The best order of 7 unequal ions in a quartic well

7 classical particles move on the x axis: 2 of kind A (charge q = 3, trap energy 0.75x⁴), 2 of kind B (charge q = 4, trap energy x⁴) and 3 of kind C (charge q = 6, trap energy 1.5x⁴). A pair at distance r adds qq′/r. Find the order in the ground state, and enclose its energy E₀.

Bounds, including the cost of other orders, are rounded outwards (lower ones down, upper ones up), and the closest rival's energy down and its slack up. Percentages come from the printed bounds.

In a fixed order each pair energy is convex in x′ − x, so it lies above its tangent at trial positions, a constant force qq′/r². The particles then decouple. With G the net force on one from the others, minimizing qx⁴/4 − Gx gives E ≥ E_trial − Σ [qx⁴/4 − Gx + ¾(G⁴/q)^(1/3)] for that whole order. Take ACBBCCA at −2.41, −1.65, −0.85, −0.12, 0.73, 1.65, 2.41. For each later particle, a row gives the distance, the pair energy and the force on that particle.
A₁ | 0.76, 23.6842, 31.163 | 1.56, 7.6923, 4.931 | 2.29, 5.2402, 2.288 | 3.14, 5.7325, 1.826 | 4.06, 4.4335, 1.092 | 4.82, 1.8672, 0.387
C₂ | 0.8, 30, 37.5 | 1.53, 15.6863, 10.252 | 2.38, 15.1261, 6.355 | 3.3, 10.9091, 3.306 | 4.06, 4.4335, 1.092
B₃ | 0.73, 21.9178, 30.024 | 1.58, 15.1899, 9.614 | 2.5, 9.6, 3.84 | 3.26, 3.681, 1.129
B₄ | 0.85, 28.2353, 33.218 | 1.77, 13.5593, 7.661 | 2.53, 4.7431, 1.875
C₅ | 0.92, 39.1304, 42.533 | 1.68, 10.7143, 6.378
C₆ | 0.76, 23.6842, 31.163
particle | G | qx³ | slack
A₁ | −41.687 | −41.993 | 0.00089
C₂ | −27.342 | −26.953 | 0.0015
B₃ | −2.176 | −2.457 | 0.0047
B₄ | −0.19 | −0.007 | 0.029
C₅ | 2.102 | 2.334 | 0.0029
C₆ | 27.269 | 26.953 | 0.0010
A₇ | 42.024 | 41.993 | 9.5×10⁻⁶
The rows' pair energies sum to 48.6499 + 76.155 + 50.3887 + 46.5377 + 49.8447 + 23.6842, and the trap adds 73.7852. The minimum for ACBBCCA is therefore in [369.005, 369.046].

trial for ACBBCCA | lower | upper | gap/E₀
equal spacing 0.8 from −2.4, matched to the equilibrium | 333 | 371 | 10%
equilibrium rounded to 0.1 | 353 | 371 | 4.9%
equilibrium rounded to 0.01 | 369.005 | 369.046 | 0.011%
equilibrium rounded to 0.001 | 369.0369 | 369.0445 | 0.0021%

The closest rival, ACCABCB, taken at −2.413, −1.654, −0.736, 0.038, 0.701, 1.507, 2.317, has the unbalanced forces 0.0602, −0.0635, 0.112, −0.1194, 0.0383, 0.1002, −0.1049, so it can't go below its energy less its slack, 369.266 − 0.037 = 369.229. Certifying all 108 orders (up to reflection) at their equilibria, in interval arithmetic, took 0.2 s. The table has the lowest 14 and the highest two.
rank | order | spacings | E, at least
1 | ACBBCCA | 0.76, 0.80, 0.73, 0.85, 0.92, 0.76 | 369.0444
2 | ACCABCB | 0.76, 0.92, 0.77, 0.66, 0.81, 0.81 | 369.266
3 | ACBCBCA | 0.76, 0.81, 0.84, 0.84, 0.81, 0.76 | 369.288
4 | ACCBACB | 0.76, 0.92, 0.85, 0.66, 0.74, 0.81 | 369.407
5 | ACBACCB | 0.76, 0.80, 0.66, 0.78, 0.93, 0.81 | 369.425
6 | ABCBCCA | 0.65, 0.79, 0.85, 0.86, 0.93, 0.76 | 369.516
7 | ACBCACB | 0.76, 0.80, 0.84, 0.77, 0.74, 0.81 | 369.581
8 | ACABCCB | 0.76, 0.73, 0.65, 0.85, 0.93, 0.81 | 369.608
9 | ACACBCB | 0.76, 0.74, 0.76, 0.85, 0.81, 0.81 | 369.613
10 | ACBBACC | 0.75, 0.79, 0.71, 0.66, 0.75, 0.91 | 369.691
11 | ACBABCC | 0.75, 0.79, 0.65, 0.66, 0.82, 0.91 | 369.732
12 | ACCACBB | 0.76, 0.92, 0.78, 0.78, 0.80, 0.70 | 369.740
13 | ABCACCB | 0.65, 0.79, 0.77, 0.79, 0.93, 0.81 | 369.823
14 | BCAACCB | 0.81, 0.73, 0.59, 0.77, 0.93, 0.81 | 369.833
107 | CABCBAC | 0.72, 0.63, 0.83, 0.83, 0.63, 0.72 | 371.97
108 | BAACCBC | 0.62, 0.55, 0.74, 0.97, 0.82, 0.80 | 372.09
The first equilibrium's energy is at most 369.0445. So 369.0444 ≤ E₀ ≤ 369.0445, and the ground state is ACBBCCA. Any inequivalent order costs at least 0.22 more, about 0.060% of E₀.